Sum-rule bounds on the π polarizability of 4-pyrone

4-Pyrone, C₅H₄O₂, is the planar ring O–CH–CH–C(O)–CH–CH, numbered 1 to 6 in that order, with O7 on C4. The ring atoms lie on a circle in the yz plane, with z pointing from its centre to O1 and numbers increasing from +z towards +y, and outside bonds are radial. Its bonds, and their symmetric copies, are O1–C2 = 1.34, C2–C3 = 1.36, C3–C4 = 1.47, C4–O7 = 1.23 and C–H = 1.09 Å. Ĥ is the Coulomb Hamiltonian of 8 π electrons (42 more are frozen) in 7 orbitals: π₁² π₂² π₃² π₄² of Hartree–Fock (RHF) in cc-pVDZ, and the 3 virtual π combinations closest to the STO-3G space. Its rounded integrals define a finite-basis problem, not the continuum one. Energies are in Eh, with totals counted from E(RHF) = −341.382 Eh. The Fock levels are π₁ −0.670 (66% on O1), π₂ −0.529 (44% on O7), π₃ −0.401 (26% each on C2 and C6), π₄ −0.352 (27% on O7), π₅ 0.179 (28% on C4), π₆ 0.224 (26% each on C3 and C5) and π₇ 0.413 (34% on C4). Percentages are uncertified weights of orbitals on atoms and, below, of vectors in excitations i → a of the RHF determinant (only the largest are listed).

ψ is the lowest of 260 ¹A₁ states (in C₂v). An excited state n, at ω above it, has strength s = |⟨n|Z|ψ⟩|², where Z sums the electrons' coordinates. Bound α_zz = 2Σs/ω, and likewise α_yy, in atomic units, from the sums m_k = Σsωᵏ, which are expectation values in ψ, and a sharp floor under ω. Bounds are rounded outwards. Widths are taken from the printed bounds; other table entries, intermediate steps and diagnostics use unrounded values.

Z takes ψ into 259 excited ¹A₁ states, as 59% π₄ → π₅ and 25% π₃ → π₆. The lowest (67% π₄ → π₅) has ω ≥ Δ = 0.315. Both ψ and Δ come from an untimed diagonalization, and are then verified. The sums are m₀ = 6.99146, m₁ = 2.83237, m₂ = 1.21211 and m₃ = 0.557123. Putting every ω at Δ gives Unsöld's α_zz ≤ 2m₀/Δ = 13.983/0.315 ≈ 44.4. The mean is a₁ = m₁/m₀ = 0.40512, so by convexity α_zz ≥ 13.983/0.40512 ≈ 34.5. With the variance b₁² = m₂/m₀ − a₁² ≈ 0.00925, the worst case is a 2×2 matrix with elements a₁, b₁ and a* that has one level at Δ. That needs a* = 0.315 + 0.00925/(0.40512 − 0.315) ≈ 0.4176, so α_zz ≤ 13.983/(0.40512 − 0.00925/0.4176) ≈ 36.6. From m₃ the true element is a₂ ≈ 0.6167, and 13.983/(0.40512 − 0.00925/0.6167) ≈ 35.84 is a lower bound again. In general the sums through m_2k fix k Lanczos steps, and α_zz = 2m₀/(a₁ − b₁²/(a₂ − b₂²/…)). As the derivatives of 1/ω alternate in sign, this is too low when cut off after a_k (Gauss), and too high when closed by the a* that puts a pole at Δ (Radau):
k | a_k | b_k | a* | α_zz ≥ | ≤ | width/middle
1 | 0.4051 | 0.09617 | 0.4176 | 34.5 | 36.6 | 5.9%
2 | 0.6167 | 0.2800 | 0.7089 | 35.84 | 36.15 | 0.86%
3 | 1.032 | 0.3762 | 0.7532 | 36.037 | 36.089 | 0.14%
4 | 1.097 | 0.5327 | 1.140 | 36.069 | 36.082 | 0.036%
5 | 1.694 | 0.7632 | 1.368 | 36.0769 | 36.0801 | 0.0089%

The 5 steps take 0.8 ms. At k = 2, Gauss puts the rounded strengths 6.082 at 0.368 and 0.909 at 0.654, and Radau 3.011 at 0.315, 3.888 at 0.462 and 0.092 at 0.954. The uncertified spectrum's main lines are 2.45 at 0.316 (67% π₄ → π₅), 2.82 at 0.410 (32% π₃ → π₆) and 0.490 at 0.520 (16% π₁ → π₅). Radau's pole at Δ gives 53% of its bound, and the real level 43% of α_zz. The upper side has 22% of the unrounded slack. The oscillator strengths sum to 2m₁ = 5.66, against 8 active electrons.

Y takes ψ into 230 excited ¹B₂ states, as 33% π₃ → π₅, 23% π₂ → π₆ and 16% π₄ → π₆. The lowest (64% π₄ → π₆) has ω ≥ Δ = 0.329. Here m₀ = 2.019, so α_yy ≤ 4.037/0.329 ≈ 12.3, and then:
k | a_k | b_k | a* | α_yy ≥ | ≤ | width/middle
1 | 0.4735 | 0.09884 | 0.3966 | 8.52 | 9.00 | 5.5%
2 | 0.7147 | 0.3720 | 0.7639 | 8.779 | 8.869 | 1.0%
3 | 1.233 | 0.4397 | 0.7413 | 8.827 | 8.845 | 0.20%

By each table's last row, the difference α_zz − α_yy lies in [27.2319, 27.2531], and its sign is settled at k = 1. At a frequency ν < 0.315, 2/ω becomes 1/(ω − ν) + 1/(ω + ν). At k = 5, the ν² coefficient of α_zz lies in [266.27, 266.81], and α_zz(ν) in:
ν | k = 1 | k = 2 | k = 5
0.095 | [36.5, 39.4] | [38.26, 38.81] | [38.671, 38.683]
0.19 | [44.2, 52.2] | [48.1, 50.6] | [49.83, 49.96]
0.28 | [66.0, 131.2] | [81.9, 118.0] | [102.9, 110.1]